Stability against breakup of a negative biexciton with hole mass 1 and electron mass 3

Five point charges move in continuous three-dimensional space, with H = Σ pᵢ²/2mᵢ + Σᵢ<ⱼ qᵢqⱼ/rᵢⱼ and ħ = 1. Particles 1 to 5 have charges −1, −1, −1, +1, +1 and masses 3, 3, 3, 1, 1. E is the bottom of the spectrum, at zero total momentum. No exclusion principle is imposed, as if identical particles were bosons or all had different internal states. Labels such as 14 name groups of particles. Is there a bound state, and by how much?

All bounds are rounded outwards (lower ones down, upper ones up). Percentages come from the printed numbers and, except the first trial function's, are rounded down.

By the HVZ theorem the continuum starts at the lowest breakup into two fragments. A trial energy proves binding only against lower bounds on those. A fragment with no attraction counts as 0, and a pair with attraction −g/r and ν = 1/mᵢ + 1/mⱼ has −g²/(2ν). Triples are bounded below by a verified local energy (Barta) or by their pairs, and quadruples by a splitting into triples or by H₂'s clamped-nuclei curve. Upper bounds come from Gaussians or from their own breakups. Rounded outwards:
14, 15, 24, 25, 34, 35: g = 1, ν = 4/3, energy −0.375
124, 125, 134, 135, 234, 235: [−0.40201, −0.40026], at least 6.7% below its pair 14
145, 245, 345: [−0.39500, −0.39213], at least 4.5% below its pair 14
1234, 1235: [−0.58547, −0.40026]
1245, 1345, 2345: [−0.85519, −0.78340]

The breakups, up to symmetry, are:
fragments | their charges | energy
1245 + 3 | 0, −1 | [−0.85519, −0.78340]
124 + 35 | −1, 0 | [−0.77701, −0.77526]
1234 + 5 | −2, +1 | [−0.58547, −0.40026]
145 + 23 | +1, −2 | [−0.39500, −0.39213]
123 + 45 | −3, +2 | 0
The lowest is 1245 + 3.

A first trial function is exp(−Σ aᵢⱼrᵢⱼ²), with a₁₄ = a₁₅ = a₂₄ = a₂₅ = a₃₄ = a₃₅ = 0.043 and the rest zero. Its kinetic energy is (3/2)Σaν ≈ (3/2)(6 × 0.043 × 4/3) ≈ 0.516. Each ⟨1/r⟩ is √(8/(πΩ)), where Ω is the pair's resistance in a network of conductances aᵢⱼ: Ω₁₂ = Ω₁₃ = Ω₂₃ = 23.26, Ω₁₄ = Ω₁₅ = Ω₂₄ = Ω₂₅ = Ω₃₄ = Ω₃₅ = 15.50, Ω₄₅ = 15.50. The potential energy is 3 × 0.3309 − 6 × 0.4053 + 0.4053 ≈ −1.034. The total, about −0.518, is 39% short of −0.85519.

Sums of such Gaussians, symmetrized and with every aᵢⱼ locally optimized as a random search adds terms, under a growing cap on their widths, give in ball arithmetic the upper bounds U. Margins are relative, and rounded down.
Gaussians | U | margin below −0.85519 | below −0.78340 (no proof) | seconds
1 | −0.736 | −14.0% | −6.06% | 0.06
4 | −0.823 | −3.77% | 5.05% | 0.2
12 | −0.843 | −1.43% | 7.60% | 1.4
35 | −0.84863 | −0.768% | 8.32% | 4.2
100 | −0.84939 | −0.679% | 8.42% | 14
300 | −0.84948 | −0.668% | 8.43% | 93

The best U is 0.066 below the fragments' own upper bound, but two upper bounds prove nothing. Binding stays unproved until 1245 + 3 can be shown to lie above −0.84948. A separate splitting of H into triples gives E ≥ −1.3414, so the binding energy is at most 0.558.

In the last trial state (⟨1/r⟩ is rounded so as to raise the energy, and ⟨r⟩ is uncertified):
pairs | qᵢqⱼ | ⟨1/r⟩ | ⟨r⟩ | ⟨r⟩ of the pair alone
12, 13, 23 | +1 | 0.31160 | 3.96 | –
14, 15, 24, 25, 34, 35 | −1 | 0.49820 | 3.14 | 2.00
45 | +1 | 0.35549 | 3.65 | –